Delsarte–Yudin and Cohn–Woo three-point bounds for 6 particles on the sphere S³ with the long-range repulsion −r

N = 6 classical particles lie on the unit sphere in ℝ⁴, and r is the chord between two. The energy E sums −r over all 15 pairs, and E₀ is its minimum.

Bounds are rounded outwards (lower ones down, upper ones up). The percentages that pairs and triples leave or close come from the printed bounds.

With t = x·y = 1 − r²/2, a pair has f(t) = −(2 − 2t)^(1/2). The zonal polynomials of S³ are P₁ = t, P₂ = (4t² − 1)/3, P₃ = 2t³ − t, P₄ = (16t⁴ − 12t² + 1)/5, … By the addition theorem, each structure factor S_k = 1 + (1/3) Σ_pairs P_k(t) is a sum of squares. For h = Σ c_k P_k,
E = 18 c₀ − 3 h(1) + Σ_pairs (f − h) + 3 Σ_(k≥1) c_k S_k,
so E₀ ≥ 18 c₀ − 3 h(1) if h ≤ f and c₁, c₂, … ≥ 0.

Where should h touch f? The uniform moments are ⟨t^j⟩ = 0, 1/4, 0, … If S₁ to S_m vanished, a particle's 5 partners would have Σ t^j = 6⟨t^j⟩ − 1 = −1, 1/2, −1, … up to j = m. Rule m, the Gauss or Radau quadrature for these sums, puts w partners at each root t of a polynomial. As f's derivatives are nonnegative, its Hermite interpolant there is an h ≤ f. Each has c_k ≥ 0, and proves E₀ ≥ 3 Σ w f. The last column is the rule's own 1 + Σ w P_(m+1)(t), which no real configuration can make negative. All entries are calculated from the unrounded t and w.
m | polynomial | t (w) | f(t) | lower bound | S_(m+1)
1 | 5t + 1 | −1/5 (5) | −1.549 | −23.238 | −0.40
2 | (t + 1)(8t + 1) | −1 (0.43), −1/8 (4.57) | −2.000, −1.500 | −23.1429 | 1.1
At m = 3, 2t² + 6t + 1 has a root outside (−1, 1). Rule 2 has S₄ = 2.2, S₅ = 0.047, S₆ = 1.0, S₇ = 1.1, S₈ = 1.6, and nothing negative up to k = 14, so by duality those degrees add nothing.

For an explicit h of degree 2, round the nodes to −1, −0.1, −0.1 (doubled where h is tangent). Calculated unrounded and shown to 5 decimals, f's divided differences are
order 0: −2, −1.48324, −1.48324
order 1: 0.57418, 0.6742
order 2: 0.11114
h = −2 + 0.57418(t + 1) + 0.11114(t + 1)(t + 0.1)
= −1.41471 + 0.69643t + 0.11114t²
= −1.38692 + 0.69643 P₁ + 0.08335 P₂.
Here f − h = (t + 1)(t + 0.1)² f⁽³⁾(ξ)/6 ≥ 0, h(1) = −0.6071 and E₀ ≥ −23.144.

Could real particles follow rule 2? Call its shells A, B. The polynomials ℓ_a = Σ ℓ_ak P_k that are 1 on shell a and 0 on the others are −0.1429 − 1.1429 P₁, 1.1429 + 1.1429 P₁. Sums of their products would be uniform averages, so a pair in shell c, at t, would carry 6 Σ ℓ_ak ℓ_bk P_k(t)/n_k − ℓ_a(1)δ_bc − ℓ_b(1)δ_ac triangles with the other sides a and b, where n_k = 1, 4 counts harmonics. The table uses the unrounded t and ℓ.
ab on c | Gram determinant | count
AA on A | −4 | 0.735
AB on A | −1.266 | −1.306
BB on A | −0.063 | 5.878
AA on B | −1.266 | −0.122
AB on B | −0.063 | 0.551
BB on B | 0.949 | 3.02
The count is negative for AB on A and AA on B. The count is positive, although a negative determinant forbids the triangle, for AA on A, BB on A and AB on B.

For three distinct particles x, y, z let u = x·y, v = x·z, p = y·z − uv and q = (1 − u²)(1 − v²). The zonal polynomials of the azimuths about x become Q₀ = 1, Q₁ = p, Q₂ = (3p² − q)/2, Q₃ = (5p³ − 3pq)/2, Q₄ = (35p⁴ − 30p²q + 3q²)/8, Q₅ = (63p⁵ − 70p³q + 15pq²)/8, … Averaged over triples, M_k[i, j] = 4⟨u^i v^j Q_k⟩ + ⟨u^(i+j) (1 − u²)^k⟩ is positive semidefinite, by the same addition theorem, and the Gram determinant requires q ≥ p². A semidefinite program adds this up to total degree D, and interval arithmetic verifies its bound.
D | moments | nearest shells t (w) with w > 0.06, uncertified | lower bound | seconds
4 | 10 | −1 (0.3), −0.5 (0.8), −0.07 (3.9) | −23.12678 | 0.1
6 | 22 | −1 (0.1), −0.59 (1.1), −0.09 (3.3), 0.09 (0.5) | −23.12200 | 0.08
8 | 40 | −0.48 (1.9), −0.18 (0.1), −0.0002 (2.9) | −23.120373 | 0.3
10 | 66 | −0.49 (2), −0.0007 (3) | −23.1202470 | 2.1
12 | 101 | −0.49 (2), −0.0007 (3) | −23.1202467 | 2.4
14 | 146 | −0.49 (2), −0.0006 (3) | −23.1202447 | 4.9

The best of 1000 numerical descents has, numerically, the same distances around every particle. Its pairs lie at t = −1/2 (×6), 0 (×9), where f = −1.732, −1.414. Its verified energy gives −23.1202447 ≤ E₀ ≤ −23.1202269. Random positions average −20.372, so the correlation energy (the amount that the upper bound saves) is 2.748. Pairs alone leave 0.83% of the correlation energy. Triples close 71.1% of that at D = 4, 92.2% at D = 6, 99.4% at D = 8, over 99.9% at D = 10, over 99.9% at D = 12 and over 99.9% at D = 14, leaving 0.00065%.

At D = 4 the gain over pairs (uncertified) falls to under 1% without M₁ and 30% without M₂. It stays above 95% without any one of q ≥ p² and M₀. At D = 14, no pair's slack can exceed the gap, so interval bounds on it show that a ground state has every r in [1.21, 1.86] or [1.94, 2].